The saturation field of a Heisenberg magnet on an infinite decorated chain of three sites per cell

Site i has spin sᵢ and spin vector Sᵢ (ħ = 1). H is the sum of h over all shifts of the site numbers by multiples of 3. When −BΣᵢ Sᵢᶻ is added, the fully polarized state is a ground state exactly when B ≥ B*. Enclose B* for
  (a) h = 2S₁·S₂ + 2S₂·S₃ + 4S₂·S₄ + 4S₂·S₅ + 4S₂·S₆ + S₃·S₅, with all spins 1/2
  (b) h = S₁·S₂ + S₂·S₃ + S₂·S₄ + S₂·S₅ + S₂·S₆ + S₃·S₅, with all spins 1
  (c) h = 3S₁·S₂ + 3S₂·S₃ + 2S₂·S₄ + 3S₂·S₅ + 2S₂·S₆ + 3S₃·S₅, with all spins 1
  (d) h = S₁·S₂ + S₂·S₃ + S₂·S₄ + S₂·S₅ + S₂·S₆ + S₃·S₅, with spin 1/2 on sites 1 and 3; 1 on site 2

Bounds are rounded outwards (lower ones down, upper ones up). Percentages come from the rounded numbers as printed.

(a) Put nᵢ = sᵢ − Sᵢᶻ ≥ 0 and let J be the couplings. Counted from the polarized state, the energy is Σ Jnᵢnⱼ + Σ (B − Σⱼ Jsⱼ)nᵢ plus the transverse exchange. With |A|² = A†A, that exchange is the cross part of W/2, where
  W = (1/2)|S₂⁺ + 4S₄⁺|² + (1/2)|S₂⁺ + 4S₆⁺|² + (1/4)|4S₃⁺ + S₅⁺|² + 2|S₂⁺ + S₄⁺ + S₅⁺|² + 2|S₂⁺ + S₅⁺ + S₆⁺|² + translates.
The rest of W is Σ κᵢSᵢ⁻Sᵢ⁺, and Sᵢ⁻Sᵢ⁺ = nᵢ(2sᵢ + 1 − nᵢ) ≤ 2sᵢnᵢ. Both W and Σ Jnᵢnⱼ are nonnegative and can be dropped. So no number of flips lowers the energy once B ≥ Σⱼ Jsⱼ + κᵢsᵢ at every site:
site | Σⱼ Jsⱼ | κᵢ | field
1 | 3 | 8 + 2 = 10 | 8
2 | 21/2 | 1/2 + 1/2 + 1/4 + 2 + 2 + 2 + 2 = 37/4 | 121/8
3 | 7/2 | 8 + 4 + 2 = 14 | 21/2
So B* ≤ 121/8.

One magnon, made by Σ uᵢSᵢ⁻, lowers the energy if B < Σ Jsᵢsⱼ(uᵢ − uⱼ)²/Σ sᵢuᵢ². With u = (1, 8, 1), changing sign from cell to cell,
  B* ≥ [7² + (9/4)·9² + 16²]/[1² + (1/2)·8²] = 1949/132 ≥ 14.7651.

Hence 14.7651 ≤ B* ≤ 15.125, a gap of 2.4% of the lower bound.

(b) Now
  W = (1/4)|S₂⁺ + 4S₆⁺|² + (1/2)|S₂⁺ + 2S₃⁺ + S₅⁺|² + (1/2)|S₂⁺ + 2S₄⁺ + S₅⁺|² + translates.
It is enough that B reach these fields:
site | Σⱼ Jsⱼ | κᵢ | field
1 | 2 | 2 | 4
2 | 7 | 1/4 + 1/2 + 1/2 + 1/2 + 1/2 = 9/4 | 37/4
3 | 3 | 4 + 2 = 6 | 9
So B* ≤ 37/4.

With u = (0, 5, 1), changing sign from cell to cell,
  B* ≥ [2·5² + 4² + 10² + 2·6²]/[5² + 1²] = 119/13 ≥ 9.1538.

Hence 9.1538 ≤ B* ≤ 9.25, a gap of 1.1% of the lower bound.

(c) Now
  W = (1/4)|4S₁⁺ + S₂⁺|² + (1/2)|S₂⁺ + 4S₆⁺|² + (3/2)|S₂⁺ + 2S₃⁺ + S₅⁺|² + |S₂⁺ + S₄⁺ + S₅⁺|² + (1/2)|S₂⁺ + 2S₄⁺ + S₅⁺|² + translates.
It is enough that B reach these fields:
site | Σⱼ Jsⱼ | κᵢ | field
1 | 5 | 4 + 1 + 2 = 7 | 12
2 | 19 | 1/4 + 1/2 + 3/2 + 3/2 + 1 + 1 + 1/2 + 1/2 = 27/4 | 103/4
3 | 8 | 8 + 6 = 14 | 22
So B* ≤ 103/4.

With u = (0, 8, 1), changing sign from cell to cell,
  B* ≥ [5·8² + 3·7² + 3·16² + 5·9²]/[8² + 1²] = 328/13 ≥ 25.2307.

Hence 25.2307 ≤ B* ≤ 25.75, a gap of 2.1% of the lower bound.

(d) Now
  W = (1/4)|S₂⁺ + 4S₆⁺|² + (1/2)|S₂⁺ + 2S₃⁺ + S₅⁺|² + (1/2)|S₂⁺ + 2S₄⁺ + S₅⁺|² + translates.
It is enough that B reach these fields:
site | Σⱼ Jsⱼ | κᵢ | field
1 | 2 | 2 | 3
2 | 9/2 | 1/4 + 1/2 + 1/2 + 1/2 + 1/2 = 9/4 | 27/4
3 | 3 | 4 + 2 = 6 | 6
So B* ≤ 27/4.

With u = (0, 3, 1), changing sign from cell to cell,
  B* ≥ [3² + (1/2)·2² + 6² + 4²]/[3² + (1/2)·1²] = 126/19 ≥ 6.6315.

Hence 6.6315 ≤ B* ≤ 6.75, a gap of 1.8% of the lower bound.